Order of two Bloch levels at Γ in a simple cubic lattice with space group Pm3̄m

A particle in the infinite continuum has H = −∇² + V, with

V = −0.8 C₁
C₁ = cos 2x cos y + cos 2x cos z + cyclic

Lengths are in units of a/2π and energies of (2πħ/a)²/2m, for a cube of side a. Reciprocal vectors G = (h, j, l) have integer entries, and |G|² = h² + j² + l².

At Bloch vector k = (0, 0, 0), sector A is even under (x, y, z) → (−x, y, z) and (x, −y, z), and odd under (x, z, y). Sector B is even under (x, −y, z) and (x, −z, −y), and odd under (−x, y, z). Bound their lowest levels, E_A and E_B, and Δ = E_B − E_A. “+ cyclic” adds the two images, under x → y → z → x, of all the terms before it in its sum.

Bounds are rounded outwards (lower ones down, upper ones up). Percentages, and bounds on Δ for this V, come from the printed numbers.

Term by term, V ≥ v = −(0.8×6) = −4.8.

Sector A has symmetrized waves of kinetic energy 1, 2, 4, …, of which 15 are needed.

function | kinetic energy t | mean square
f₁ = cos y − cos z | 1 | 1
f₂ = cos x cos y − cos x cos z | 2 | 1/2
f₃ = cos 2y − cos 2z | 4 | 1
f₄ = cos 2x cos y − cos 2x cos z | 5 | 1/2
f₅ = cos x cos 2y − cos x cos 2z | 5 | 1/2
f₆ = cos 2y cos z − cos y cos 2z | 5 | 1/2
f₇ = cos x cos 2y cos z − cos x cos y cos 2z | 6 | 1/4
f₈ = cos 2x cos 2y − cos 2x cos 2z | 8 | 1/2
f₉ = cos 2x cos 2y cos z − cos 2x cos y cos 2z | 9 | 1/4
f₁₀ = cos 3y − cos 3z | 9 | 1
f₁₁ = cos x cos 3y − cos x cos 3z | 10 | 1/2
f₁₂ = cos 3y cos z − cos y cos 3z | 10 | 1/2
f₁₃ = cos x cos 3y cos z − cos x cos y cos 3z | 11 | 1/4
f₁₄ = cos 3x cos 2y − cos 3x cos 2z | 13 | 1/2
f₁₅ = cos 2x cos 3y − cos 2x cos 3z | 13 | 1/2

C₁f₁ = (1/2) f₂ − (1/2) f₃ − f₇ + (1/2) f₈ + (1/2) f₁₁ + (1/2) f₁₂
Vf₁ = −0.4 f₂ + 0.4 f₃ + 0.8 f₇ − 0.4 f₈ − 0.4 f₁₁ − 0.4 f₁₂
C₁f₂ = (1/4) f₁ + (1/4) f₄ − (1/4) f₅ − (1/2) f₆ − (1/2) f₉ + (1/4) f₁₀ + (1/2) f₁₃ + (1/4) f₁₄ + (1/4) f₁₅
Vf₂ = −0.2 f₁ − 0.2 f₄ + 0.2 f₅ + 0.4 f₆ + 0.4 f₉ − 0.2 f₁₀ − 0.4 f₁₃ − 0.2 f₁₄ − 0.2 f₁₅

So f₁ has energy θ = 1, and squared couplings (after normalization) w₂ = 0.4²/2 = 0.08, w₃ = 0.4² = 0.16, w₇ = 0.8²/4 = 0.16, w₈ = 0.4²/2 = 0.08, w₁₁ = 0.4²/2 = 0.08 and w₁₂ = 0.4²/2 = 0.08. Orthogonal to f₁ and f₂, H ≥ t + v ≥ 4 − 4.8 = −0.8. So E = −0.9 is a lower bound if the Schur complement of H − E on f₁ and f₂ is nonnegative. Each other function lowers that by at most the product of its couplings over t + v − E, which leaves [[a, b], [b, c]], with
a = 1.9 − 0.16/0.1 − 0.16/2.1 − 0.08/4.1 − 0.16/6.1 ≥ 0.178
c = 1.45 − 0.12/1.1 − 0.08/5.1 − 0.04/7.1 − 0.04/9.1 ≥ 1.315
b = −0.2
As a > 0 and ac ≥ b², E_A ≥ −0.9. From above, f₁ + u f₂ has energy (1 − 0.4 u + u²)/(1 + 0.5 u²), and u = 0.37 gives E_A ≤ 0.93.

Sector B starts at t = 1, 2, 3, …, of which 14 are needed.

function | t | mean square
g₁ = sin x | 1 | 1/2
g₂ = sin x cos y + sin x cos z | 2 | 1/2
g₃ = sin 2x cos y + sin 2x cos z | 5 | 1/2
g₄ = sin x cos 2y + sin x cos 2z | 5 | 1/2
g₅ = sin x cos 2y cos z + sin x cos y cos 2z | 6 | 1/4
g₆ = sin 2x cos 2y + sin 2x cos 2z | 8 | 1/2
g₇ = sin 3x | 9 | 1/2
g₈ = sin 2x cos 2y cos z + sin 2x cos y cos 2z | 9 | 1/4
g₉ = sin x cos 2y cos 2z | 9 | 1/8
g₁₀ = sin 3x cos y + sin 3x cos z | 10 | 1/2
g₁₁ = sin 3x cos y cos z | 11 | 1/8
g₁₂ = sin x cos 3y cos z + sin x cos y cos 3z | 11 | 1/4
g₁₃ = sin 3x cos 2y + sin 3x cos 2z | 13 | 1/2
g₁₄ = sin 2x cos 3y + sin 2x cos 3z | 13 | 1/2

C₁g₁ = −(1/2) g₂ + g₅ + (1/2) g₆ + (1/2) g₁₀
Vg₁ = 0.4 g₂ − 0.8 g₅ − 0.4 g₆ − 0.4 g₁₀
C₁g₂ = −(1/2) g₁ + (1/4) g₃ + (1/4) g₄ + (1/2) g₇ + (1/2) g₈ + g₉ + g₁₁ + (1/2) g₁₂ + (1/4) g₁₃ + (1/4) g₁₄
Vg₂ = 0.4 g₁ − 0.2 g₃ − 0.2 g₄ − 0.4 g₇ − 0.4 g₈ − 0.8 g₉ − 0.8 g₁₁ − 0.4 g₁₂ − 0.2 g₁₃ − 0.2 g₁₄

Here θ = 1, and w₂ = 0.4² = 0.16, w₅ = 0.8²/2 = 0.32, w₆ = 0.4² = 0.16 and w₁₀ = 0.4² = 0.16. Keeping g₁ and g₂, with E = −1.81 below 3 − 4.8:
a = 2.81 − 0.32/3.01 − 0.16/5.01 − 0.16/7.01 ≥ 2.648
c = 3.81 − 0.08/2.01 − 0.4/6.01 − 0.24/8.01 − 0.08/10.01 ≥ 3.665
b = 0.4
As a > 0 and ac ≥ b², E_B ≥ −1.81. From above, g₁ + u g₂ has energy (1 + 0.8 u + 2 u²)/(1 + u²), and u = −0.35 gives E_B ≤ 0.86.

So far −2.74 ≤ Δ ≤ 1.76, which leaves the order open. Now let P project on a sector's n functions of least kinetic energy, listed above or not. Ritz's upper bound ignores the rest. Schur's lower bound keeps the couplings to them, but lowers V to −4.8 among them. Aronszajn's lowers W = V + 4.8 ≥ 0 to WP(PWP)⁻¹PW, and also bounds the second level, which Temple's inequality needs.

sector | n | Ritz (upper) | Schur | Aronszajn | Temple | (upper − best lower)/splitting | time
A | 1 | 1.00 | −2.83 | −2.81 | no bound | 7055% | 5 ms
A | 3 | 0.88 | 0.03 | 0.11 | no bound | 1426% | 4 ms
A | 7 | 0.847 | 0.776 | 0.778 | 0.607 | 128% | 5 ms
A | 17 | 0.81707 | 0.81643 | 0.81644 | 0.81038 | 1.2% | 5 ms
A | 40 | 0.816636 | 0.816616 | 0.816616 | 0.816276 | 0.037% | 8 ms
A | 88 | 0.81661994 | 0.81661991 | 0.81661991 | 0.81661932 | 5.6×10⁻⁵% | 17 ms
B | 1 | 1.00 | −2.85 | −2.81 | no bound | 7055% | 4 ms
B | 3 | 0.86 | −0.81 | −0.81 | no bound | 3092% | 4 ms
B | 8 | 0.81 | 0.69 | 0.70 | 0.47 | 204% | 5 ms
B | 19 | 0.7634 | 0.7623 | 0.7623 | 0.7527 | 2.0% | 5 ms
B | 44 | 0.762633 | 0.762611 | 0.762612 | 0.762263 | 0.039% | 9 ms
B | 98 | 0.76261599 | 0.76261596 | 0.76261596 | 0.76261506 | 5.6×10⁻⁵% | 20 ms

Hence −0.05400398 ≤ Δ ≤ −0.05400392, and B is lower. Among all the levels at this k (uncertified), E_A is shared by bands 6 and 7 and E_B is shared by bands 3 to 5.

First-order perturbation theory gives Δ = 0, missing the splitting. Second order gives 1 − 0.08/1 − 0.16/3 − 0.16/5 − 0.08/7 − 0.16/9 ≈ 0.8055 for A, which is provably too low, by about 21% of |Δ|. For B it gives 1 − 0.16/1 − 0.32/5 − 0.16/7 − 0.16/9 ≈ 0.7354, which is provably too low, by about 50% of |Δ|.

With λV in place of V, the two unrounded second-order sums predict Δ ≈ −0.0701 λ².

λ | predicted | certified Δ
−1 | −0.0701 | [−0.0541, −0.0540]
0.25 | −0.00438 | [−0.00430, −0.00429]
0.5 | −0.0175 | [−0.0163, −0.0162]
1 | −0.0701 | [−0.0541, −0.0540]
2 | −0.280 | [−0.138, −0.137]
4 | −1.12 | [−0.695, −0.694]